The inverse-distance sum at P in cis-diphosphene from energy bounds alone

cis-Diphosphene, HPPH, is a chain H–P–P–H with dihedral angle τ (0° is cis), with its middle bond along z, lying in the yz plane when planar. It has P–H = 1.43 Å, P–P = 2.05 Å, ∠HPP = 100° and τ = 0°. Ĥ is the Coulomb Hamiltonian of 10 electrons (22 more are frozen) in 9 orbitals: 5b₂² 6a₁² 6b₂² 7a₁² 2b₁² of Hartree–Fock (RHF) in cc-pVDZ, and the 4 virtual combinations closest to the STO-3G space. Its rounded integrals define a finite-basis problem, not the continuum one. Energies are in mEh, with totals counted from E(RHF) = −682.607 Eh. The Fock levels are 5b₂ −715 (70% on P), 6a₁ −546 (60% on P), 6b₂ −400 (72% on P), 7a₁ −394 (100% on P), 2b₁ −350 (100% on P), 2a₂ 104 (100% on P), 8a₁ 365 (52% on P), 7b₂ 373 (99% on P) and 8b₂ 484 (59% on P). Percentages are uncertified weights of orbitals on sets of like atoms and, below, of vectors in excitations i → a of the RHF determinant (only the largest are listed).

ψ is the lowest of 1402 ¹A₁ states (in C₂v), and A is the inverse-distance sum at P, Σ1/r over the active electrons, with r measured from the P nucleus, averaged over the 2 such atoms (in a₀⁻¹). Operators are projected on these states. Enclose ⟨A⟩ in ψ from the concavity of the lowest energy of Ĥ + λA, using a sharp floor under the second level and these trial states, found anew at each λ in fixed orbitals: configuration interaction truncated by excitation rank. Bounds are rounded outwards. Widths are taken from the printed bounds; other table entries, intermediate steps and diagnostics use unrounded values.

As exceptions, the worked example's bounds on ⟨A⟩, its δ, each λ* and ratios quoted in the text come from the printed numbers. The Ritz bound U is rounded up, and Temple's L down.

Shell by shell, RHF gives 2×0.4166 (5b₂) + 2×0.3840 (6a₁) + 2×0.3798 (6b₂) + 2×0.4220 (7a₁) + 2×0.3958 (2b₁) ≈ 3.996. A's spectrum lies between A₋ = 3.63 and A₊ = 4.93. With ψ as a trial state, the lowest ¹A₁ level of Ĥ + λ(A − 4) obeys E₀(λ) ≤ E₀(0) + λ(⟨A⟩ − 4). So ⟨A⟩ is enclosed by a Ritz bound U ≥ E₀(0) and Temple's L = E − σ²/(β − E) ≤ E₀(±λ), where E and σ are a trial state's mean energy and spread. β is the second level (at λ = 0, 63% 7a₁² → 2a₂²) rounded down, and is proved by an untimed Cholesky factorization after lifting the lowest state. λ is in mEh per a₀⁻¹.

CISDT (286 functions) has U = −70.1. At λ = 500, L = −77.86 − 71.126²/(381 + 77.86) ≈ −88.9, so ⟨A⟩ ≥ 4 + (−88.9 + 70.1)/500 ≈ 3.96. At λ = −500, L = −86.88 − 86.459²/(271 + 86.88) ≈ −107.8, so ⟨A⟩ ≤ 4 + (−70.1 + 107.8)/500 ≈ 4.08.
λ | E | σ | β | L | ⟨A⟩
−2000 | −303.0 | 119 | −163 | −403.9 | ≤ 4.17
−1000 | −130.2 | 87.8 | 152 | −157.6 | ≤ 4.09
−500 | −86.9 | 86.5 | 271 | −107.8 | ≤ 4.08
−200 | −73.8 | 84.0 | 325 | −91.5 | ≤ 4.11
−100 | −71.5 | 82.7 | 339 | −88.2 | ≤ 4.19
0 | −70.1 | 81.3 | 352 | −85.8 | –
100 | −69.8 | 79.6 | 364 | −84.4 | ≥ 3.85
200 | −70.4 | 77.7 | 373 | −84.1 | ≥ 3.93
500 | −77.9 | 71.1 | 381 | −88.9 | ≥ 3.96
1000 | −107.8 | 59.8 | 364 | −115.4 | ≥ 3.95
2000 | −225.1 | 55.3 | 270 | −231.4 | ≥ 3.91

Summed over excited states, the uncertified curvature −E₀″(0) is χ = 2×0.119²/681 (58% 6a₁ → 8a₁) + 2×0.0525²/817 (16% 7a₁ 2b₁ → 2a₂ 8b₂) + 2×0.0620²/848 (27% 6a₁ 2b₁ → 2a₂ 8b₂) + 2×0.0739²/884 (25% 6a₁ 2b₁ → 2a₂ 8b₂) + … ≈ 9.72×10⁻⁵. If the uncertainty δ = U − L(0) = 15.7 and χ stayed constant, ±λ would give a width of 2δ/λ + χλ, which is least, 0.11, at λ* = √(31.4/(9.72×10⁻⁵)) ≈ 570. Of the actual 0.12, rounding aside, about 45% comes from the errors of L, 43% from curvature and the rest from the error of U. Upper bounds E cannot replace L: doing so at λ = ±20 would claim [4.00728, 4.00924], and miss the true 4.01019.

For each trial space, trying round λ in a range set by λ*, the excitation gap and A's spread, and with the width in units of 0.0138, the distance from RHF's 3.9964 to the uncertified true 4.0102:
trial | dimension | ms each | δ | λ* | best λ tried | lower | upper | width
RHF | 1 | <0.1 | 220 | 2100 | 1000, −500 | 3.6 | 4.7 | 80
CISD | 72 | 0.4 | 18 | 610 | ±500 | 3.94 | 4.09 | 11
CISDT | 286 | 6 | 16 | 570 | ±500 | 3.96 | 4.08 | 8.7
CISDTQ | 734 | 63 | 0.57 | 110 | ±100 | 3.999 | 4.021 | 1.6
CISDTQ5 | 1138 | 220 | 0.36 | 86 | ±100 | 4.002 | 4.020 | 1.3
CISDTQ56 | 1351 | 400 | 0.0044 | 9.5 | ±10 | 4.0092 | 4.0112 | 0.14

From CISDT to CISDTQ56, δ shrinks 3600-fold and the width 60-fold. The RHF value, 3.99644, is first excluded by CISDTQ, and CISDTQ56 proves that correlation in this space raises ⟨A⟩ by 0.0127 to 0.0148 a₀⁻¹. Of the uncertified shift, 0.0138, changes of occupation (chiefly 6a₁ −0.023, 2b₁ −0.075, 2a₂ +0.082, 8a₁ +0.026 and 7b₂ +0.026) supply 0.0115. The other 0.0023 is off-diagonal, A_pq times the density matrix, with its largest terms from 6b₂–8b₂ (2×0.0676×(−0.0222) ≈ −0.0030), 5b₂–8b₂ (2×0.0903×0.0162 ≈ 0.0029) and 6b₂–7b₂ (2×0.0300×0.0206 ≈ 0.0012).

Varying P–H, with new orbitals but λ kept near its best value above, CISDTQ56 gives:
P–H | RHF value | β − U | δ | λ | lower | upper
1.20 Å | 4.116 | 421 | 0.0016 | ±5 | 4.1280 | 4.1291
1.43 Å | 3.996 | 426 | 0.0044 | ±10 | 4.0092 | 4.0112
1.70 Å | 3.881 | 331 | 0.017 | ±20 | 3.8975 | 3.9017
1.90 Å | 3.815 | 267 | 0.044 | ±20 | 3.8351 | 3.8423
2.30 Å | 3.717 | 154 | 0.25 | ±50 | 3.751 | 3.770

So ⟨A⟩ falls at each step from 1.20 Å to 2.30 Å.